A semiclassical series with a proved remainder for a deep well in hyperbolic space

A particle in three-dimensional hyperbolic space of curvature −1 has H = −∇² + V with V = g²F² and F = cosh⁴r tanh r (ħ²/2m = 1), where r is the distance from a fixed point. E₀ is its lowest energy. Enclose E₀ for every g > 0.

The ground state has no node, so work among radial states. Here ∇²ψ = ψ″ + 2ψ′ coth r, with weight sinh²r. Put y = sech²r ∈ (0, 1], so that y′ = −2y tanh r, tanh²r = 1 − y.

If exp(−∫W) decays, E₀ lies between the extremes of the local energy U = V + div W − W², where div W = W′ + 2W coth r. With W = gF + W₁, U = g(div F − 2FW₁) + A, where A = div W₁ − W₁². F grows while the corrections stay bounded, so the decay is assured.

Here div F = 6/y² − 3/y, which is 3 where F = 0. W₁ = (3(2 + y)/2) tanh r makes the bracket equal to that everywhere, and A = 3(−4 + 4y + 15y² + 3y³)/4. Now
  A + 3 = 3y + 45y²/4 + 9y³/4 ≥ 0
  27/2 − A = 33/2 − 3y − 45y²/4 − 9y³/4 = (1 − y)(33/2 + 27y/2 + 9y²/4) ≥ 0
so 3g − 3 ≤ E₀ ≤ 3g + 27/2.

At three couplings, the last bounds on E₀ and their gap as a share of the energy itself are
g | lower | upper | numerical (uncertified) | gap
8 | 21.0 | 37.5 | 34.6 | 48%
32 | 93.0 | 109.5 | 108.4 | 15%
128 | 381.0 | 397.5 | 397.2 | 4.2%